Three bosons in a double well, in one dimension

Three bosons (ħ = m = 1) move in the continuum on the whole line, in the potential v(x) = −5.5 exp(−(x + 1.25)²) − 6 exp(−(x − 1.25)²). They have the softened dipolar repulsion w(r) = 2/(r² + 1)^(3/2). E is the lowest level, and E′ the second level.

Bounds, including those on v, orbital energies and Onsager's cost, are rounded outwards (lower ones down, upper ones up). Gaps and the percentage recovered come from the printed numbers.

Cutting the line at ±7 with Neumann conditions can only lower E, and v ≥ −0.001 outside. With one, two or three particles out there, their repulsion dropped and the rest bounded as below, the energy is at least −8.477 − 0.001 = −8.478, −4.524 − 2 × 0.001 = −4.526 or −3 × 0.001 = −0.003. So a lower bound for |x| < 7 holds on the whole line, up to −8.478.

Inside the cuts, orbitals 1 to 5 have energies of at least −4.524, −4.088, −2.210, −1.403, −0.266. Dropping w gives E ≥ −3 × 4.524 = −13.572.

Onsager: w is positive definite, so the three particles with countercharges 1 and 1.3 at −1.25 and 1.25 have energy ≥ 0, self-terms included. In place of their repulsion, v gains w(|x + 1.25|) + 1.3w(|x − 1.25|), at a cost of ½(3 + 1² + 1.3²)w(0) + 1.3w(2.5) ≤ 5.824. The new levels inside the cuts give E ≥ −3 × 2.436 − 5.824 = −13.132, recovering 21% of w's effect (about 2.08).

A preliminary trial state gives E ≤ −11.48. Bazley's inequality w ≥ P[P(w + c)⁻¹P]⁻¹P − c holds for any projection P and shift c > 0. If P keeps the orbital products with energy under the cutoff −11.48 + 3c, all others stay at or above −11.48, and a finite matrix gives the bound. Projected singly, the pairs in the orbitals (1,1,1), even or odd under exchange, would trade means for harmonic means:
pair | number | ⟨w⟩ | 1/⟨1/(w + 0.3)⟩ − 0.3
(1,1) even | 3 | 1.370 | 1.070
First order is about −13.572 + 3 × 1.370 ≈ −9.462. The cutoff −10.58 keeps six states and gives −11.637. The best trial state's main configurations in the first eight orbitals have these uncertified weights.
orbitals | energy | in that matrix's lowest state | in the best trial state
(1,1,2) | −2 × 4.524 − 4.088 = −13.136 | 0.8895 | 0.8802
(1,1,1) | −3 × 4.524 = −13.572 | 0.1020 | 0.0984
(1,1,3) | −2 × 4.524 − 2.210 = −11.258 | 0.0069 | 0.0071
(1,2,5) | −4.524 − 4.088 − 0.266 = −8.878 | left out | 0.0034
(2,2,2) | −3 × 4.088 = −12.264 | 0.0014 | 0.0018
(2,3,3) | −4.088 − 2 × 2.210 = −8.508 | left out | 0.0016
(2,3,4) | −4.088 − 2.210 − 1.403 = −7.701 | left out | 0.0012
all others | – | 0.0002 | 0.0063

Rayleigh–Ritz with walls at ±7 gives upper bounds, and gaps are relative to w's effect, 2.08.
c | cutoff | Neumann states | lower | upper | gap | time
0.3 | −10.58 | 6 | −11.64 | −11.43 | 10% | 50 ms
1 | −8.48 | 19 | −11.529 | −11.467 | 3.0% | 50 ms
2 | −5.48 | 63 | −11.498 | −11.484 | 0.67% | 60 ms
3 | −2.48 | 174 | −11.4908 | −11.4868 | 0.19% | 90 ms
7 | 9.52 | 1419 | −11.48817 | −11.48802 | 0.0072% | 1.6 s
So −11.48817 ≤ E ≤ −11.48802. Removing particles in turn leaves two particles in [−8.47616, −8.47615], costing 3.01186 to 3.01202, then one particle in [−4.52397, −4.52396], costing 3.95218 to 3.95220.

The same method encloses the other states.
state | bound without w (inside the cuts) | main orbitals and weight | lower | upper | minus E
second level | −13.136 | (1,2,2), 92% | −10.98814 | −10.98798 | [0.49988, 0.50019]
third level | −12.700 | (1,1,1), 71% | −9.57627 | −9.57539 | [1.91175, 1.91278]

Other repulsions give:
w | E | E′ − E
0.2/(r² + 1)^(3/2) | [−13.18176, −13.18171] | [0.25962, 0.25971]
0.5/(r² + 1)^(3/2) | [−12.77736, −12.77724] | [0.33952, 0.33988]
1/(r² + 1)^(3/2) | [−12.32173, −12.32143] | [0.49917, 0.49980]
3/(r² + 1)^(3/2) | [−10.7021, −10.6974] | [0.5014, 0.5117]